One qubit and two modes with transverse and longitudinal coupling

With Pauli matrices X, Y, Z and untruncated oscillators a and b, in units of a's quantum,
H = 0.5Z + a†a + 1.5b†b + 0.8X(a + a†) + Z(b + b†).
Bound the ground energy E from below, by sums of squares and by constraints on the ground state's moments.

Bounds are rounded outwards (lower ones down, upper ones up). Gaps and percentages come from the printed numbers, unless stated otherwise.

H is real and commutes with Z(−1)^(a†a). A Ritz state with up to 10 quanta gives E ≤ −1.36650937, which is S ≈ 0.867 below the uncoupled level at −0.500. Dropping the squares A†A with A = 0.8X + a and 1.5A†A with A = (2/3)Z + b leaves −98/75 + 0.5Z, so E ≥ −1.8067, a gap of 0.51 S.

Any other squares A†A may be dropped too, if what remains acts on the qubit alone. Letting A combine a, a†, b, b† and qubit operators of the same symmetry gives −1.5981, closing 47% of that gap. Further terms in A, the best pair first, with the runners-up in brackets:
iYb and iYb†: −1.4175, 88% closed (in their place, the pair with iYa would reach about −1.4175 and that with Xb −1.4870).
Xb and Xb†: −1.3896, 95% closed (in their place, the pair with Za would reach about −1.3916 and that with Xa −1.4102).
Za and Za†: −1.3745, 98% closed (in their place, the pair with iYa would reach about −1.3896 and that with Xa −1.3896).

Pruned and rounded, such a certificate is H = R + Σ Qᵢⱼvᵢ†vⱼ, with Q positive semidefinite and given by its lower triangle:
v = (X, iY, a, a†, Za, Xb, Xb†, iYb, iYb†),
Q = [0.826; −0.166, 0.265; 0.264, −0.035, 0.438; 0.266, −0.074, 0, 0.116; −0.039, 0.27, 0, 0, 0.446; −0.325, −0.018, −0.028, −0.095, −0.024, 0.459; 0.225, −0.125, 0.045, 0.08, −0.113, −0.106, 0.097; −0.611, 0.007, −0.053, −0.219, −0.052, 0.084, −0.105, 0.853; −0.246, 0.093, −0.106, −0.077, 0.05, 0.105, −0.084, 0.106, 0.091].
Expanding reproduces H's terms with oscillators, for example:
Xa: 0.264 + 0.266 + 0.27 = 0.8
Zb: 0.611 + 0.246 + 0.018 + 0.125 = 1
a†a: 0.438 + 0.116 + 0.446 = 1
b†b: 0.459 + 0.097 + 0.853 + 0.091 = 1.5
b: −0.325 + 0.225 + 0.007 + 0.093 = 0
iYa: 0.039 + 0.035 − 0.074 = 0
b²: −0.106 + 0.106 = 0
Xab: 0.045 − 0.095 + 0.05 = 0
Xb†a: −0.028 + 0.08 − 0.052 = 0
iYab: 0.106 − 0.219 + 0.113 = 0
What remains is R = −1.395, so E ≥ −1.395. This short version closes 94% of the first gap.

Allowing every A that is linear in the oscillators is the same as minimizing ⟨H⟩ over moments of degree 2 with all ⟨A†A⟩ ≥ 0, and gives −1.3745. An eigenstate also has ⟨[H, O]⟩ = 0, which that optimum violates. For example, with shares from unrounded bounds:
[H, Zb] = −1 − 1.5Zb − 1.6i(Yab + Ya†b) has the mean 0.040. Imposed alone, it closes 7.2% of what is left.
[H, Xa] = −0.8 − Xa + iYa + 2i(Yab + Yb†a) has the mean 0.016. Imposed alone, it closes under 1% of what is left.
[H, iYa] = −0.8Z + Xa − iYa − 1.6(Za² + Za†a) + 2(Xab + Xb†a) has the mean 0.026. Imposed alone, it closes under 1% of what is left.
A ground state has ⟨O†[H, O]⟩ ≥ 0 as well, since O cannot lower its energy. The cases that limit the fourth moments are
O = a²: ⟨1.6Xa†²a + 2a†²a²⟩ ≤ 0.
O = ab: ⟨Za†b†a + 0.8Xa†b†b + 2.5a†b†ab⟩ ≤ 0.
O = b²: ⟨2Zb†²b + 3b†²b²⟩ ≤ 0.

In the table O runs over the products whose commutator fits the degree, and ⟨Oᵢ†[H, Oⱼ]⟩ is a positive matrix.
constraints | moments | lower bound | gap/S | time
degree 2: squares | 17 | −1.3745 | 0.0092 | 8 ms
and [H, O] | 17 | −1.3710 | 0.0052 | 8 ms
and O†[H, O] | 17 | −1.3710 | 0.0052 | 10 ms
degree 4: squares alone | 75 | −1.3745 | 0.0092 | 30 ms
and O†[H, O] for O = a², ab, b² | 75 | −1.36691 | 4.6e-4 | 20 ms
and [H, O] | 75 | −1.36667 | 1.9e-4 | 30 ms
and O†[H, O] | 75 | −1.36650982 | 5.2e-7 | 40 ms
Squares of degree 4 alone gain nothing, as their quartic terms cannot cancel. The solver's residuals are bounded with the ground state's ‖aᵏψ‖ ≤ 0.8ᵏ and ‖bᵏψ‖ ≤ (2/3)ᵏ, which follow from taking those powers for O. Maximizing ⟨H⟩ under the last row's constraints gives E ≤ −1.366447 with no trial state.

With ⟨H⟩ held below the Ritz bound, the sixth row encloses these moments of the equal mixture of ground states:
moment | first row's optimum (uncertified) | proved
⟨Z⟩ | −0.824 | [−0.850, −0.848]
⟨Xa⟩ | −0.323 | [−0.3032, −0.3023]
⟨Zb⟩ | −0.548 | [−0.5480, −0.5473]
⟨a²⟩ | 0.258 | [0.2419, 0.2426]
⟨a†a⟩ | 0.146 | [0.1280, 0.1288]
⟨b†b⟩ | 0.336 | [0.3393, 0.3400]